The mixture A₅B₂C₂ in a one-dimensional trap, with contact forces

Five bosons A of mass 2, two bosons B of mass 4 and two bosons C of mass 3 move in ℝ, each with p²/2m + ½mx² (ħ = ω = 1). A pair at distance r has V = 0 for AA, V = −0.5δ(r) for AB, V = −0.5δ(r) for AC, V = −0.5δ(r) for BB, V = −0.25δ(r) for BC and V = −0.25δ(r) for CC. E is the ground-state energy.

Bounds, including those on the pairs' levels, are rounded outwards (lower ones down, upper ones up). The gap and percentages come from the printed numbers.

The total mass is 10 + 8 + 6 = 24. Post's identity makes H − 1/2 a sum of pair terms ½wp² + ½kr² + V, with k = mm′/24 and w = (m + m′)²/(24mm′). For gδ(r) the lowest level is η√(wk), where 2Γ(¾ − η/2)/Γ(¼ − η/2) = −γ and γ = g/(w³k)^¼.
pair | number | k | w | √(wk) | γ | η | level ≥
AA | 10 | 1/6 | 1/6 | 0.1667 | 0 | 0.5000 | 0.0833
AB | 10 | 1/3 | 3/16 | 0.2500 | −2.3094 | −2.6221 | −0.6556
AC | 10 | 1/4 | 25/144 | 0.208333 | −2.6290683 | −3.420976 | −0.7128
BB | 1 | 2/3 | 1/6 | 0.33333 | −2.12132 | −2.19804 | −0.7327
BC | 4 | 1/2 | 49/288 | 0.2917 | −1.1223 | −0.4922 | −0.1436
CC | 1 | 3/8 | 1/6 | 0.2500 | −1.22474 | −0.6270 | −0.1568
So E ≥ 0.5 + 10 × 0.0833 − 10 × 0.6556 − 10 × 0.7128 − 0.7327 − 4 × 0.1436 − 0.1568 = −13.8149.

The internal kinetic energy of A₅, B₂ and C₂ can be reshared, since any normalized mix of pᵢ − P/N, pⱼ − P′/N′ and two species' relative momentum is conjugate to r, with P and P′ their total momenta. A share s from N bosons of total mass M gives like pairs w = 4s/M, and n unlike pairs √w = Σ√(s(N − 1)²/Mn) + √((M + M′)²/24MM′n). A gives 0.012 (was 5/12) to AA, 0.527 (was 1/3) to AB and 0.461 (was 1/4) to AC; B gives 0.489 (was 5/12) to AB, 0.394 (was 1/3) to BB and 0.117 (was 1/4) to BC; C gives 0.645 (was 5/12) to AC, 0.175 (was 1/3) to BC and 0.18 (was 1/4) to CC (0.10 s to optimize).
pair | w, rounded down | √(wk) | γ | η | level ≥
AA | 0.012 × 2/5 ≥ 0.0048000 | 0.02828 | 0 | 0.5000 | 0.0141
AB | [√(0.527 × 4/25) + √(0.489 × 1/80) + √(27/1600)]² ≥ 0.24846 | 0.28778 | −1.869855 | −1.68346 | −0.4845
AC | [√(0.461 × 4/25) + √(0.645 × 1/60) + √(4/225)]² ≥ 0.25867 | 0.2543 | −1.9495 | −1.8400 | −0.4680
BB | 0.394 × 1/2 ≥ 0.19700 | 0.3624 | −1.8713 | −1.6862 | −0.6111
BC | [√(0.117 × 1/32) + √(0.175 × 1/24) + √(49/1152)]² ≥ 0.12397 | 0.2490 | −1.423 | −0.9127 | −0.2273
CC | 0.18 × 2/3 ≥ 0.12000 | 0.21213 | −1.56692 | −1.14132 | −0.2422
Now E ≥ 0.5 + 10 × 0.0141 − 10 × 0.4845 − 10 × 0.4680 − 0.6111 − 4 × 0.2273 − 0.2422 = −10.6465.

From above take exp(−½Σar²), with a = 0.38 for AA, 1.6 for AB, 1.3 for AC, 3.3 for BB, 1.8 for BC and 1.4 for CC. A pair has ⟨r²⟩ = (1/2)R and ⟨δ⟩ = 1/√(πR), where R is its resistance in a network of conductances a. Modes within A have stiffness 5 × 0.38 + 2 × 1.6 + 2 × 1.3 = 7.7, within B have stiffness 5 × 1.6 + 2 × 3.3 + 2 × 1.8 = 18.2 and within C have stiffness 5 × 1.3 + 2 × 1.8 + 2 × 1.4 = 12.9. Energies are rounded up.
pair | R | (1/4)a(1/m + 1/m′) | (1/4)kR | ⟨V⟩ | all such pairs
AA | 2/7.7 ≈ 0.2597 | 0.0950 | 0.0109 | 0 | 1.0590
AB | (4/5)/7.7 + (1/2)/18.2 + 1/20.63 ≈ 0.1798 | 0.3000 | 0.0150 | −0.6652 | −3.5020
AC | (4/5)/7.7 + (1/2)/12.9 + 1/17.97 ≈ 0.1983 | 0.2709 | 0.0124 | −0.6334 | −3.5010
BB | 2/18.2 ≈ 0.1099 | 0.4125 | 0.0184 | −0.8509 | −0.4200
BC | (1/2)/18.2 + (1/2)/12.9 + 1/14.37 ≈ 0.1358 | 0.2625 | 0.0170 | −0.3827 | −0.4128
CC | 2/12.9 ≈ 0.1550 | 0.2334 | 0.0146 | −0.3582 | −0.1102
With the centre of mass, E ≤ −6.3870.

So −10.6465 ≤ E ≤ −6.3870. The gap 4.2595 is 27% of the trial state's Σ|⟨V⟩| = 15.7, and resharing closed 43% of Post's. Gaussians of the unrounded widths overshoot the reshared levels by totals of 0.0142 for AA, 1.7970 for AB, 1.7308 for AC, 0.2268 for BB, 0.3592 for BC and 0.0921 for CC, leaving 0.0394 for the trial state's extra kinetic energy and rounding.

Changing only AB gives:
V for AB | A's share to AB | Post | reshared | upper
0.5δ(r) | 0.129 | −4.453 | −1.493 | 2.683
−0.25δ(r) | 0.314 | −8.594 | −6.047 | −3.378
−δ(r) | 0.758 | −33.897 | −23.495 | −14.443